The second [3,1]Fᵉ level of four electrons on a many-valley donor of charge 6, by projecting the repulsion

In an isotropic effective-mass model, four electrons with spin and valley labels are bound to a fixed charge Z = 6. In the continuum and in effective hartree, H = Σᵢ(pᵢ²/2 − 6/rᵢ) + Σᵢ<ⱼ 1/rᵢⱼ. The sector [3,1]Fᵉ has an orbital function of Young symmetry [3,1] (three electrons can share an orbital, but not four), L = 3 and even parity, with multiplets at E₁ ≤ E₂ ≤ …. Enclose E₂.

Bounds and ranges are rounded outwards (lower ends down, upper ends up), with the blocks' levels rounded down. The shares kept and each step's gap come from the printed numbers.

Without repulsion the orbitals lie at −18/n², and [3,1]Fᵉ begins with 1s²2p4f (two levels) at −41.625; 1s²2p5f (two levels) at −41.22. So E₂ ≥ −41.625. As Z → ∞ the second level becomes 1s²2p4f. The hydrogenic Slater integrals of 1s²2p4f, in units of Z, are F⁰ = 5/8 for 1s²; F⁰ = 59/243, G¹ = 112/2187 for 1s2p; F⁰ = 122069/1953125, G³ = 704/48828125 for 1s4f; F⁰ = 14713/236196, F² = 4085/413343, G² = 4784/1594323, G⁴ = 1040/531441 for 2p4f.

For a projector P on pair functions, Cauchy–Schwarz gives 1/r₁₂ ≥ P(P r₁₂ P)⁻¹P (Bazley). With a single function this replaces ⟨1/r₁₂⟩ by 1/⟨r₁₂⟩. At Z = 6 the six pairs of 1s²2p4f [3,1]Fᵉ are:
pair | number | ⟨1/r₁₂⟩ | ⟨r₁₂⟩ | share kept
1s² [2]S | 1 | F⁰ = 3.750 | 0.3646 | 73%
1s2p [1,1]P° | 0.00001 | F⁰ − G¹/3 = 1.354 | 0.8969 | 82%
1s2p [2]P° | 2.0000 | F⁰ + G¹/3 = 1.559 | 0.8514 | 75%
1s4f [1,1]F° | 1.3304 | F⁰ − G³/7 = 0.3750 | 3.010 | 89%
1s4f [2]F° | 0.6696 | F⁰ + G³/7 = 0.3750 | 3.010 | 89%
2p4f [1,1]Fᵉ | 0.6695 | F⁰ − F²/5 + 3G²/35 − G⁴/21 = 0.3629 | 3.121 | 88%
2p4f [2]Fᵉ | 0.3305 | F⁰ − F²/5 − 3G²/35 + G⁴/21 = 0.3609 | 3.123 | 89%
Summed over pairs, that keeps 6.08 of a repulsion of 7.98.

Let P cover all pairs from 1s, 2p, 4f, so that an electron outside this set feels no repulsion. Lower all omitted orbitals of each l to the first of them, written for instance ≥3d (Fox). This comparison Hamiltonian splits into blocks. The inner block, with all four in the set, has 30 states, starting at −35.628 and −35.539. The others have infinitely degenerate levels. Here are the lowest few, one for each symmetry of the core, which is named by its largest component:
1s² [2]S + ≥3d, ≥3d: −33.248 − 18/9 − 18/9 ≥ −37.248
1s²2p [2,1]P° + ≥5f: −35.488 − 18/25 ≥ −36.208
1s²2p [3]P° + ≥5f: −35.399 − 18/25 ≥ −36.119
1s²4f [2,1]F° + ≥3p: −33.708 − 18/9 ≥ −35.708
The first undercuts −35.539, so E₂ ≥ −37.248.

Next we add hydrogenic shells or compact orbitals r^(l+j) exp(−12r), j = 0, 1, …, whose one-electron levels are also replaced by lower bounds. Compact (1,1) means one s and one p in all. At each step E₂ lies above the lesser of the two block columns, and below full CI in the same orbitals, all verified in interval arithmetic. Gaps are relative to 6.981, the best CI energy's rise above −41.625, and times leave out the integrals and the other moves.
step | added | states | inner block's second level | lowest other block | CI | gap | seconds | other moves tried, and their gaps
1 | 1s, 2p, 4f | 30 | −35.539 | [2]S + ≥3d, ≥3d at −37.248 | −33.646 | 52% | 0.3 | –
2 | 3d, 5f–6f | 992 | −35.678 | [2,1]P° + ≥7f at −35.851 | −34.089 | 25% | 1.1 | compact (1,1): 42%
3 | compact (1,1) | 1818 | −35.125 | [2,1]P° + ≥7f at −35.292 | −34.176 | 16% | 0.6 | 3p, 7f–8f: 18%
4 | 3p, 7f–8f | 9635 | −35.100 | [2,1]P° + ≥9f at −35.121 | −34.510 | 8.8% | 5.3 | compact (2,2,1): 11%
5 | compact (2,2,1) | 17747 | −34.887 | [2,1]P° + ≥9f at −34.914 | −34.590 | 4.6% | 8.3 | 9f: 8.5%
6 | compact (3,3,2,1) | 45174 | −34.798 | [2,1]P° + ≥9f at −34.832 | −34.626 | 3.0% | 22 | 9f: 4.3%
7 | compact (5,4,3,2) | 101669 | −34.754 | [2,1]P° + ≥9f at −34.791 | −34.644 | 2.1% | 38 | –
Step 2 moves the limiting block's ≥3d to ≥4d for two electrons, worth 18(1/9 − 1/16 + 1/9 − 1/16) = 1.75, and the bound, now set by [2,1]P° + ≥7f, gains 1.397. Step 4 moves the limiting block's ≥7f to ≥9f, worth 18(1/49 − 1/81) = 0.145, and the bound, now set by [2,1]P° + ≥9f, gains 0.171. The block [2,1]P° + ≥9f still limits the last step. Further shells weren't added, within the limits set on the ladder. Thus −34.791 ≤ E₂ ≤ −34.644, from step 7.

These diagnostics are uncertified, and use unrounded values. The last CI state's repulsion of 5.81 comes mainly from the pair symmetries below. The fourth column is the share that the projection misses in each step's own CI state. The last is how far the second inner level, whichever state that then is, falls if this symmetry's repulsion is dropped.
symmetry | pairs | repulsion | missed at steps 1–7 | fall
[2]S | 1.00 | 3.43 | 27%, 27%, 6.4%, 6.4%, 3.0%, 2.1%, 1.7% | 3.54
[1,1]P° | 1.50 | 1.48 | 18%, 18%, 11%, 4.4%, 2.2%, 1.0%, 0.45% | 1.66
[2]P° | 0.50 | 0.540 | 25%, 24%, 15%, 6.5%, 3.2%, 1.6%, 1.0% | 2.39
[2]F° | 1.83 | 0.223 | 11%, 1.7%, 1.6%, 0.12%, 0.12%, 0.12%, 0.12% | 0.320
[2]Fᵉ | 0.67 | 0.0806 | 11%, 2.7%, 2.7%, 1.2%, 1.2%, 1.1%, 1.1% | 0.114
[1,1]Fᵉ | 0.33 | 0.0392 | 12%, 2.6%, 2.6%, 1.1%, 1.1%, 1.1%, 1.0% | 0.0907
In all 0.071 is missed, 81% of it in [2]S pairs, against a last gap of 0.147 that includes a drop of 0.037 to the block [2,1]P° + ≥9f. Traces aside, the CI state (in brackets, the inner block's) has 1.999 (1.999) s, 1.001 (1.001) p and 1.000 (1.000) f electrons, and in unscreened orbitals it includes 48% (4.8%) 1s²2p6f, 11% (31%) 1s²2p4f and 2.1% (6.2%) 1s²3p4f.

A core with L = 0 and even parity can't couple with a free electron to Fᵉ. The [3,1]Fᵉ continuum starts at the lowest [2,1]P° level of three electrons, which a separate calculation puts in [−34.49, −34.48]. So E₂ is bound by 0.15 to 0.32. Step 7's other eigenvalues put E₁ in [−34.856, −34.747]. With the inner block's next level in place of its second, the best step gives only E₃ ≥ −34.791, which proves no gap above E₂.

Beyond first order, Δ = E₂ + (37/32)Z² − 1.33011Z lies in [−1.147, −0.999]. Projection and CI at other charges give:
Z = 4 (1s, 2p–4p, 3d–4d, 4f–8f + 9 compact): E₂ in [−14.343, −14.179], Δ in [−1.164, −0.999]
Z = 10 (1s, 2p–3p, 3d, 4f–7f + 14 compact): E₂ in [−103.558, −103.292], Δ in [−1.235, −0.968]